Landau levels with both Rashba and Dresselhaus coupling

An electron in the continuum plane has H = ½π² + 0.4(σ_xπ_y − σ_yπ_x) + 0.1(σ_xπ_x − σ_yπ_y) + 0.25σ_z, with π = p + 0.25(−y, x) for a field B = 0.5, Pauli matrices σ and ħ = m = e = 1. With n the Landau index, the parity (−1)ⁿσ_z is conserved. Enclose E, the lowest Landau level of parity +1.

Bounds, including intermediate ones, are rounded outwards (lower ones down, upper ones up). Relative gaps come from the printed numbers.

The state (n, σ_z) has energy ½(n + ½) + 0.25σ_z. The Rashba term joins (n, ↑) to (n + 1, ↓), with the squared element 2·0.5·0.4²(n + 1) = 0.16(n + 1). The Dresselhaus term joins (n, ↓) to (n + 1, ↑), with 0.01(n + 1). The sector is a chain with energies aᵢ and bonds bᵢ from i to i + 1:
i | n, spin | aᵢ | bᵢ²
0 | 0, ↑ | 0.5 | 0.16
1 | 1, ↓ | 0.5 | 0.02
2 | 2, ↑ | 1.5 | 0.48
3 | 3, ↓ | 1.5 | 0.04
4 | 4, ↑ | 2.5 | 0.8
5 | 5, ↓ | 2.5 | 0.06
6 | 6, ↑ | 3.5 | 1.12
7 | 7, ↓ | 3.5 | 0.08

Completing the square on the lowering operator leaves 0.25 + 0.25 − 0.32 = 0.18 for ↑ and 0.25 − 0.25 − 0.02 = −0.02 for ↓, so H ≥ −0.02.

Cutting the chain gives upper bounds. For lower bounds, Cauchy–Schwarz trades each bond b of the tail for shifts −w and −b²/w of its two sites. If the tail then stays above ε, there are at most as many levels below ε as negative pivots dᵢ = aᵢ − ε − bᵢ²/dᵢ₊₁.

Keep 3 sites, with w alternating between 0.35 and 0.02 from b₂ on. Site 3 becomes 1.5 − 0.02 − 0.48/0.35 ≥ 0.1085, and site 4 becomes 2.5 − 0.35 − 0.04/0.02 ≥ 0.1500. Every two sites these rise by 0.086 and 0. At ε = 0.0904:
  d₂ = 1.4096 − 0.35 ≈ 1.0596
  d₁ = 0.4096 − 0.02/1.0596 ≈ 0.390725
  d₀ = 0.4096 − 0.16/0.390725 ≈ 0.00010
With no negative pivots, E ≥ 0.0904. The plain cut at ε = 0.0929 has
  d₂ = 1.4071
  d₁ = 0.4071 − 0.02/1.4071 ≈ 0.392886
  d₀ = 0.4071 − 0.16/0.392886 ≈ −0.00014
With one negative pivot, E ≤ 0.0929.

Keep 6 sites, with w alternating between 0.02 and 0.34 from b₅ on. Site 6 becomes 3.5 − 0.34 − 0.06/0.02 ≥ 0.160000000, and site 7 becomes 3.5 − 0.02 − 1.12/0.34 ≥ 0.185882352. Every two sites these rise by 0 and 0.059. At ε = 0.090493267:
  d₅ = 2.409506733 − 0.02 ≈ 2.3895067
  d₄ = 2.409506733 − 0.8/2.3895067 ≈ 2.0747096
  d₃ = 1.409506733 − 0.04/2.0747096 ≈ 1.390226926
  d₂ = 1.409506733 − 0.48/1.390226926 ≈ 1.064239359
  d₁ = 0.409506733 − 0.02/1.064239359 ≈ 0.39071396817
  d₀ = 0.409506733 − 0.16/0.39071396817 ≈ 0.0000000016
With no negative pivots, E ≥ 0.090493267. The plain cut at ε = 0.090493326 has
  d₅ = 2.409506674
  d₄ = 2.409506674 − 0.8/2.4095067 ≈ 2.0774885
  d₃ = 1.409506674 − 0.04/2.0774885 ≈ 1.39025266
  d₂ = 1.409506674 − 0.48/1.39025266 ≈ 1.06424569
  d₁ = 0.409506674 − 0.02/1.06424569 ≈ 0.39071402096
  d₀ = 0.409506674 − 0.16/0.39071402096 ≈ −0.0000000020
With one negative pivot, E ≤ 0.090493326.

In exact arithmetic, with gaps relative to the cyclotron energy 0.5:
sites | first w | lower | upper | relative gap | seconds
1 | 0.42 | 0.07 | 0.51 | 0.88 | 0.03
2 | 0.02 | 0.089 | 0.101 | 0.024 | 0.04
3 | 0.35 | 0.0904 | 0.0929 | 0.0050 | 0.04
4 | 0.02 | 0.090491 | 0.090536 | 9.0e-5 | 0.03
5 | 0.34 | 0.0904931 | 0.0904992 | 1.2e-5 | 0.04
6 | 0.02 | 0.090493267 | 0.090493326 | 1.2e-7 | 0.03
8 | 0.02 | 0.09049326927 | 0.09049326932 | 1.0e-10 | 0.03

The eigenstate's weights on sites 0 to 5 are about 0.4828, 0.5060, 0.0089, 0.0022, 2.1e-5 and 2.9e-6 (uncertified). They give ⟨σ_z⟩ ≈ −0.016.

The first three levels of each parity:
parity | level | lower | upper
+1 | 1 | 0.09049 | 0.09050
+1 | 2 | 0.76249 | 0.76250
+1 | 3 | 0.93096 | 0.93097
−1 | 1 | −0.01443 | −0.01442
−1 | 2 | 0.43234 | 0.43235
−1 | 3 | 1.17219 | 1.17220
The ground level has parity −1, and the first gap lies between 0.10491 and 0.10493, against 0.5 without spin–orbit coupling.